CH⁶⁺ at a bond length of 0.15: a lower bound from the local energy, built term by term

An electron moves around two fixed nuclei on the z axis: A, of charge 6, at z = −0.075, and B, of charge 1, at z = 0.075. Its distances are a from A and b from B. E is the ground-state energy. In atomic units, without the constant Coulomb energy between A and B,
  H = −∇²/2 + V, with V = −6/a − 1/b.
A large variational calculation gives E ≈ −22.7962 (computed), and the continuum starts at 0. The task is to prove a lower bound without a basis set.

Use the prolate spheroidal coordinates λ = 20(a + b)/3 and μ = 20(a − b)/3, and let p = λ² − μ², so that λ ≥ 1, −1 ≤ μ ≤ 1 and V = 200μ/(3p) − 280λ/(3p). The lowest state is unique and has no nodes, so it is a function of λ and μ. With Δ = ∇²,
  |∇λ|² = 1600(λ² − 1)/(9p), |∇μ|² = 1600(1 − μ²)/(9p), ∇λ·∇μ = 0, Δλ = 3200λ/(9p), Δμ = −3200μ/(9p).

The local energy of φ = exp(−S) is
  W = Hφ/φ = V + ΔS/2 − |∇S|²/2.
For any state ψ of this form, integration by parts gives ⟨ψ|H − W|ψ⟩ = ∫|∇ψ − ψ∇φ/φ|²/2 ≥ 0, so E ≥ inf W (Barta's inequality). Here S must be finite inside the region. It may have cusps, but no kink across a surface, which would add a delta function to W. W is concave in the coefficients of S, so optimizing them is a convex problem with one constraint for each configuration, and only a few constraints are active. Adding a multiple of f to S changes W at the rate Δf/2 − ∇S·∇f. It can raise the best bound by at most its coefficient times the sum of these rates, weighted by the active constraints' Lagrange multipliers. Limits are for ε → 0⁺. Where W diverges, the constraint is that its leading coefficient is not negative, and the rates are those of that coefficient. The rates use the printed coefficients. Multipliers and optimized values are only computed. The multipliers add up to 1, apart from those where W diverges, and negligible ones are left out. “Proved” means that W ≥ the bound, with its denominators cleared, was verified rigorously for all configurations by Bernstein subdivision. Proved bounds are rounded down, and the gaps and their percentages come from the bounds and E as printed.

Start with S = αλ + βμ, for which
  W = −800α²(λ² − 1)/(9p) − 800β²(1 − μ²)/(9p) + 40(40α − 21)λ/(9p) + 200(3 − 8β)μ/(9p).
With β = 0.375 and α = 0.525, E ≥ −24.5 is proved, which leaves a gap of 1.7 to the computed E.
At the optimum, the active constraints are:
  (1) λ = 6, μ = 1 (on the axis, 0.38 from B): W = −800α²/9 + 640α/21 − 320β/63 − 296/21, multiplier 1
  (2) λ = 1, μ = ε − 1 (at A): εW → 800α/9 + 800β/9 − 80, multiplier 0.38
  (3) λ = 1 + ε, μ = 1 (at B): εW → 800α/9 − 800β/9 − 40/3, multiplier 0.32
Constraint (1) lies on μ = 1, where
  W = −800α²/9 + 200(3 − 8β)/(9(λ² − 1)) + 40(40α − 21)λ/(9(λ² − 1)).

Each new term comes from a scan of simple ones, with constants sized from the variational wave function. Every candidate in turn is added, with all the coefficients roughly optimized, and one is picked by how much of the gap it closes, with a penalty for a long Δf. The other candidates shown are sampled afterwards, favouring those that gain, but leaving out any that beat it or nearly tie. Pairs of the candidates shown are tried too, though some may be skipped. A pair is kept only if it looks clearly better than those tried that include the term picked and have no tiny coefficient. The search also tries dropping a term that it added earlier, or changing any constant in it. These tries are reported only when they are adopted.

Round 1. About 20 candidates are tried for a term γf, including these:
  f = μ⁴/λ², Δf = 3200(2μ²/λ² − μ⁴/λ⁴ − 3μ⁴/λ²)/(3p).
  f = ln(3 − μ²), Δf = (3200(3μ² − 1)/(3 − μ²) + 6400(μ⁴ − μ²)/(3 − μ²)²)/(9p).
  f = λ², Δf = 3200(3λ² − 1)/(9p). It makes ε²W → −3200γ²/9 at λ = 1/ε + 1, μ = 0, so γ = 0.
  f = μ²/(10 + λ), Δf = (3200(1 − 3μ²)/(10 + λ) − 3200λμ²/(10 + λ)² + 3200μ²(λ² − 1)/(10 + λ)³)/(9p).
With all the coefficients optimized again:
  f | rates at (1), (2), (3) | weighted sum | best γ | bound
  μ⁴/λ² | 0.43, −530, −530 | −370 | −0.033 | −24.15
  ln(3 − μ²) | 5.1, 89, 89 | 67 | 0.050 | −23.20
  μ²/(10 + λ) | −0.35, −17, −17 | −12 | −0.24 | −23.16
Keep μ²/(10 + λ), so that S = αλ + βμ + γμ²/(10 + λ).
With γ = −0.24, β = 0.378 and α = 0.499, E ≥ −23.18 is proved, which leaves a gap of 0.38.
At the optimum, the active constraints are:
  (1) λ = 2.29, μ = −0.53 (0.13 from A): multiplier 0.75
  (2) λ = 2.8, μ = 1 (on the axis, 0.14 from B): multiplier 0.25

Round 2. About 19 candidates are tried for a term δf, including these:
  f = ln(λ), Δf = 1600(1/λ² + 1)/(9p).
  f = ln(50 + λ²), Δf = (3200(3λ² − 1)/(50 + λ²) + 6400(λ² − λ⁴)/(50 + λ²)²)/(9p).
  f = μ⁶, Δf = 3200(5μ⁴ − 7μ⁶)/(3p).
  f = μ²/(1 + λ), Δf = (3200(1 − 3μ²)/(1 + λ) − 3200λμ²/(1 + λ)² + 3200μ²(λ² − 1)/(1 + λ)³)/(9p).
  f = λ². It makes ε²W → −3200δ²/9 at λ = 1/ε + 1, μ = 0, so δ = 0.
  f = ln(2 + μ), Δf = (1600(μ² − 1)/(2 + μ)² − 3200μ/(2 + μ))/(9p).
  f = λμ, Δf = 0.
With all the coefficients optimized again:
  f | rates at (1), (2) | weighted sum | best δ | bound
  ln(λ) | −12, −17 | −13 | −0.011 | −23.03
  ln(50 + λ²) | 2.7, 0.67 | 2.2 | 0.089 | −23.01
  μ⁶ | 28, −160 | −19 | −0.00085 | −23.15
  μ²/(1 + λ) | 6.1, −9.3 | 2.3 | 0.027 | −23.12
  ln(2 + μ) | −0.032, −8.7 | −2.2 | −0.026 | −23.12
  λμ | 17, −89 | −9.5 | −0.0017 | −23.16
Keep ln(50 + λ²), so that S = αλ + βμ + γμ²/(10 + λ) + δ ln(50 + λ²).
With δ = 0.09, γ = −0.22, β = 0.377 and α = 0.4895, E ≥ −23.02 is proved, which leaves a gap of 0.22.
At the optimum, the active constraints are:
  (1) λ = 4.8, μ = 1 (on the axis, 0.29 from B): multiplier 0.45
  (2) λ = 1.64, μ = −0.55 (0.082 from A): multiplier 0.41
  (3) λ = 2.6, μ = 1 (on the axis, 0.12 from B): multiplier 0.14

Round 3. Try other constants in the term μ²/(10 + λ), written as μ²/(k + λ):
  k = 2: −23.158
  k = 5: −23.056
  k = 30: −22.982
  k = 50: −22.976
Keep k = 50, so that S = αλ + βμ + γμ²/(50 + λ) + δ ln(50 + λ²).
With δ = 0.09, γ = −1, β = 0.379 and α = 0.4902, E ≥ −22.98 is proved, which leaves a gap of 0.18.
At the optimum, the active constraints are:
  (1) λ = 1.82, μ = −0.53 (0.097 from A): multiplier 0.51
  (2) λ = 5.7, μ = 1 (on the axis, 0.35 from B): multiplier 0.4
  (3) λ = 2, μ = 1 (on the axis, 0.075 from B): multiplier 0.09

Round 4. About 18 candidates are tried for a term ηf, including these:
  f = ln(λ² + μ²), Δf = 3200(2 + λ² + μ²)/(9(λ² + μ²)²).
  f = μ⁶.
  f = ln(5 + λ² − μ²), Δf = (6400(λ² − μ² − λ⁴ + μ⁴)/(5 + λ² − μ²)² − 3200(2 − 3λ² − 3μ²)/(5 + λ² − μ²))/(9p).
  f = λμ.
  f = ln(2 + μ).
  f = μ²/(1 + λ).
With all the coefficients optimized again:
  f | rates at (1), (2), (3) | weighted sum | best η | bound
  ln(λ² + μ²) | 14, −25, −21 | −4.8 | −0.0035 | −22.963
  μ⁶ | 46, −34, −360 | −23 | −0.00083 | −22.962
  ln(5 + λ² − μ²) | 17, −21, 30 | 3.0 | 0.0057 | −22.966
  λμ | 5.0, −89, −88 | −41 | −0.00020 | −22.968
  ln(2 + μ) | −0.073, −1.9, −20 | −2.6 | −0.031 | −22.913
  μ²/(1 + λ) | 9.9, 0.18, −36 | 1.9 | 0.0092 | −22.964
Keep ln(2 + μ), so that S = αλ + βμ + γμ²/(50 + λ) + δ ln(50 + λ²) + η ln(2 + μ).
With η = −0.03, δ = 0.09, γ = −1.2, β = 0.395 and α = 0.4892, E ≥ −22.916 is proved, which leaves a gap of 0.12.
At the optimum, the active constraints are:
  (1) λ = 1.78, μ = −0.32 (0.11 from A): multiplier 0.44
  (2) λ = 5.7, μ = 1 (on the axis, 0.35 from B): multiplier 0.39
  (3) λ = 2, μ = −1 (on the axis, 0.075 from A): multiplier 0.11
  (4) λ = 2, μ = 1 (on the axis, 0.075 from B): multiplier 0.06
Constraint (3) lies on μ = −1, where
  W = −3200γ/(9(50 + λ)(λ² − 1)) − 1600γλ/(9(50 + λ)²(λ² − 1)) + 1600γ/(9(50 + λ)³) + 1600δ/(9(50 + λ²)) + 3200δλ²/(9(50 + λ²)(λ² − 1)) − 3200δλ²/(9(50 + λ²)²) + 200(8β + 8η − 3)/(9(λ² − 1)) + 40(40α − 21)λ/(9(λ² − 1)) − 800(α − γ/(50 + λ)² + 2δλ/(50 + λ²))²/9.

Round 5. About 17 candidates are tried for a term ζf, including these:
  f = ln(5 + λ²), Δf = (3200(3λ² − 1)/(5 + λ²) + 6400(λ² − λ⁴)/(5 + λ²)²)/(9p).
  f = ln(3 − μ²).
  f = λμ.
  f = μ⁴/λ².
With all the coefficients optimized again:
  f | rates at (1), (2), (3), (4) | weighted sum | best ζ | bound
  ln(5 + λ²) | 21, −21, 16, 16 | 3.8 | 0.011 | −22.889
  ln(3 − μ²) | −20, 5.6, 59, 59 | 3.4 | 0.023 | −22.867
  λμ | −16, −89, 88, −88 | −37 | no gain (meaning under about 1% of what is left to gain)
  μ⁴/λ² | 10.4, 0.427, −33.5, −33.5 | −0.95 | no gain
Keep ln(3 − μ²), so that S = αλ + βμ + γμ²/(50 + λ) + δ ln(50 + λ²) + η ln(2 + μ) + ζ ln(3 − μ²).
With ζ = 0.023, η = −0.055, δ = 0.1, γ = −0.91, β = 0.409 and α = 0.4873, E ≥ −22.868 is proved, which leaves a gap of 0.072.
At the optimum, the active constraints are:
  (1) λ = 5.7, μ = −1 (on the axis, 0.35 from A): multiplier 0.39
  (2) λ = 1.82, μ = −0.44 (0.10 from A): multiplier 0.36
  (3) λ = 1.88, μ = 0.62 (0.095 from B): multiplier 0.18
  (4) λ = 2, μ = −0.94 (0.080 from A): multiplier 0.07

Round 6. About 16 candidates are tried for a term κf, including these:
  f = ln(λ).
  f = μ⁶.
  f = ln(5 + λ² − μ²).
  f = μ⁴/λ².
With all the coefficients optimized again:
  f | rates at (1), (2), (3), (4) | weighted sum | best κ | bound
  ln(λ) | −13, 1.3, −1.4, −6.7 | −5.3 | −0.0082 | −22.827
  μ⁶ | −34, 25, 51, −150 | −5.6 | no gain
  ln(5 + λ² − μ²) | −21, 15, 21, 26 | 2.8 | 0.0081 | −22.855
  μ⁴/λ² | 0.43, 16, 13, −14 | 7.3 | 0.00092 | −22.860
Keep ln(λ), so that S = αλ + βμ + γμ²/(50 + λ) + δ ln(50 + λ²) + η ln(2 + μ) + ζ ln(3 − μ²) + κ ln(λ).
With κ = −0.0083, ζ = 0.024, η = −0.055, δ = 0.055, γ = −0.89, β = 0.409 and α = 0.4943, E ≥ −22.829 is proved, which leaves a gap of 0.033.

In all, S = 0.4943λ + 0.409μ − 0.89μ²/(50 + λ) + 0.055 ln(50 + λ²) − 0.055 ln(2 + μ) + 0.024 ln(3 − μ²) − 0.0083 ln(λ)
gives E ≥ −22.829. The gap is 1.9% of the first one, and 0.14% of the binding energy. Optimized, all the terms give −22.827, and leaving out one that was added earlier would give:
  without μ²/(50 + λ): −22.938
  without ln(50 + λ²): −22.877
  without ln(2 + μ): −22.929
  without ln(3 − μ²): −22.879